Testing nine moments of two boson modes

The a are boson annihilation operators. Does any state have these means?
  (a) ⟨a₁†a₁⟩ = 1.25, ⟨a₂†a₁⟩ = 0.65, ⟨a₂†a₂⟩ = 1.15, ⟨a₁†²a₁²⟩ = 0.2, ⟨a₂†²a₂²⟩ = 0.8, ⟨a₁†a₁²a₂⟩ = −0.4, ⟨a₂†a₁²a₂⟩ = 0.3, ⟨a₂†²a₁a₂⟩ = 0.1, ⟨a₁†a₂†a₁a₂⟩ = 0.5
  (b) ⟨a₁†a₁⟩ = 0.7, ⟨a₂†a₁⟩ = 0.25, ⟨a₂†a₂⟩ = 0.6, ⟨a₁†²a₁²⟩ = 0.5, ⟨a₂†²a₂²⟩ = 0.3, ⟨a₁†a₁²a₂⟩ = −0.6, ⟨a₂†a₁²a₂⟩ = 0.1, ⟨a₂†²a₁a₂⟩ = 0.1, ⟨a₁†a₂†a₁a₂⟩ = 0.15
  (c) ⟨a₁†a₁⟩ = 1.48, ⟨a₂†a₁⟩ = 0.4, ⟨a₂†a₂⟩ = 0.06, ⟨a₁†²a₁²⟩ = 1.44, ⟨a₂†²a₂²⟩ = 0.06, ⟨a₁†a₁²a₂⟩ = −0.1, ⟨a₂†a₁²a₂⟩ = −0.2, ⟨a₂†²a₁a₂⟩ = −0.8, ⟨a₁†a₂†a₁a₂⟩ = 0.1
  (d) ⟨a₁†a₁⟩ = 0.6, ⟨a₂†a₁⟩ = 0.16, ⟨a₂†a₂⟩ = 0.14, ⟨a₁†²a₁²⟩ = 0.22, ⟨a₂†²a₂²⟩ = 1.12, ⟨a₁†a₁²a₂⟩ = −0.5, ⟨a₂†a₁²a₂⟩ = −0.2, ⟨a₂†²a₁a₂⟩ = −0.4, ⟨a₁†a₂†a₁a₂⟩ = 0.8

(a) For A = x₁·a₁² + x₂·a₂†a₁ + x₃·a₂†a₂ with real x, every state has ⟨A†A⟩ = xᵀMx ≥ 0. Here Mᵢⱼ is the real part of ⟨Oᵢ†Oⱼ⟩, for the operators O in A. The given means are real, so the adjoint of each operator has the same mean:
  M₁₁ = ⟨a₁†²a₁²⟩; M₁₂ = ⟨a₁†a₁²a₂⟩; M₁₃ = ⟨a₂†a₁²a₂⟩
  M₂₂ = ⟨a₁†a₁⟩ + ⟨a₁†a₂†a₁a₂⟩; M₂₃ = ⟨a₂†a₁⟩ + ⟨a₂†²a₁a₂⟩
  M₃₃ = ⟨a₂†a₂⟩ + ⟨a₂†²a₂²⟩
With the given numbers, M = [[0.2, −0.4, 0.3], [−0.4, 1.75, 0.75], [0.3, 0.75, 1.95]]. No principal 2 × 2 minor is negative. Completing squares,
  20xᵀMx = (2x₁ − 4x₂ + 3x₃)² + (3/10)(9x₂ + 10x₃)² − (53/10)x₂².

The squared forms are independent, so a negative coefficient makes xᵀMx negative for some x, and no state has these means. For example, A = a₂†a₁ + 3a₁² − a₂†a₂ demands −2⟨a₂†a₁⟩ + ⟨a₁†a₁⟩ + ⟨a₂†a₂⟩ − 2⟨a₂†²a₁a₂⟩ − 6⟨a₂†a₁²a₂⟩ + ⟨a₁†a₂†a₁a₂⟩ + 6⟨a₁†a₁²a₂⟩ + 9⟨a₁†²a₁²⟩ + ⟨a₂†²a₂²⟩ ≥ 0, but −2·0.65 + 1.25 + 1.15 − 2·0.1 − 6·0.3 + 0.5 + 6·(−0.4) + 9·0.2 + 0.8 = −0.2.

(b) With the given numbers, M = [[0.5, −0.6, 0.1], [−0.6, 0.85, 0.35], [0.1, 0.35, 0.9]]. Completing squares,
  20xᵀMx = (2/5)(5x₁ − 6x₂ + x₃)² + (1/65)(13x₂ + 47x₃)² − (213/13)x₃².

No state has these means: A = 2a₂†a₁ + 2a₁² − a₂†a₂ demands −4⟨a₂†a₁⟩ + 4⟨a₁†a₁⟩ + ⟨a₂†a₂⟩ − 4⟨a₂†²a₁a₂⟩ − 4⟨a₂†a₁²a₂⟩ + 4⟨a₁†a₂†a₁a₂⟩ + 8⟨a₁†a₁²a₂⟩ + 4⟨a₁†²a₁²⟩ + ⟨a₂†²a₂²⟩ ≥ 0, but −4·0.25 + 4·0.7 + 0.6 − 4·0.1 − 4·0.1 + 4·0.15 + 8·(−0.6) + 4·0.5 + 0.3 = −0.3.

(c) With the given numbers, M = [[1.44, −0.1, −0.2], [−0.1, 1.58, −0.4], [−0.2, −0.4, 0.12]]. Completing squares,
  50xᵀMx = (2/3)(−5x₁ − 10x₂ + 3x₃)² + (1/111)(−115x₁ + 37x₂)² − (2361/37)x₁².

No state has these means: A = a₂†a₁ + a₁² + 4a₂†a₂ demands 8⟨a₂†a₁⟩ + ⟨a₁†a₁⟩ + 16⟨a₂†a₂⟩ + 8⟨a₂†²a₁a₂⟩ + 8⟨a₂†a₁²a₂⟩ + ⟨a₁†a₂†a₁a₂⟩ + 2⟨a₁†a₁²a₂⟩ + ⟨a₁†²a₁²⟩ + 16⟨a₂†²a₂²⟩ ≥ 0, but 8·0.4 + 1.48 + 16·0.06 + 8·(−0.8) + 8·(−0.2) + 0.1 + 2·(−0.1) + 1.44 + 16·0.06 = −0.06.

(d) With the given numbers, M = [[0.22, −0.5, −0.2], [−0.5, 1.4, −0.24], [−0.2, −0.24, 1.26]]. Completing squares,
  50xᵀMx = (1/11)(11x₁ − 25x₂ − 10x₃)² + (1/1595)(145x₂ − 382x₃)² − (5449/145)x₃².

No state has these means: A = a₂†a₁ + 3a₁² + a₂†a₂ demands 2⟨a₂†a₁⟩ + ⟨a₁†a₁⟩ + ⟨a₂†a₂⟩ + 2⟨a₂†²a₁a₂⟩ + 6⟨a₂†a₁²a₂⟩ + ⟨a₁†a₂†a₁a₂⟩ + 6⟨a₁†a₁²a₂⟩ + 9⟨a₁†²a₁²⟩ + ⟨a₂†²a₂²⟩ ≥ 0, but 2·0.16 + 0.6 + 0.14 + 2·(−0.4) + 6·(−0.2) + 0.8 + 6·(−0.5) + 9·0.22 + 1.12 = −0.04.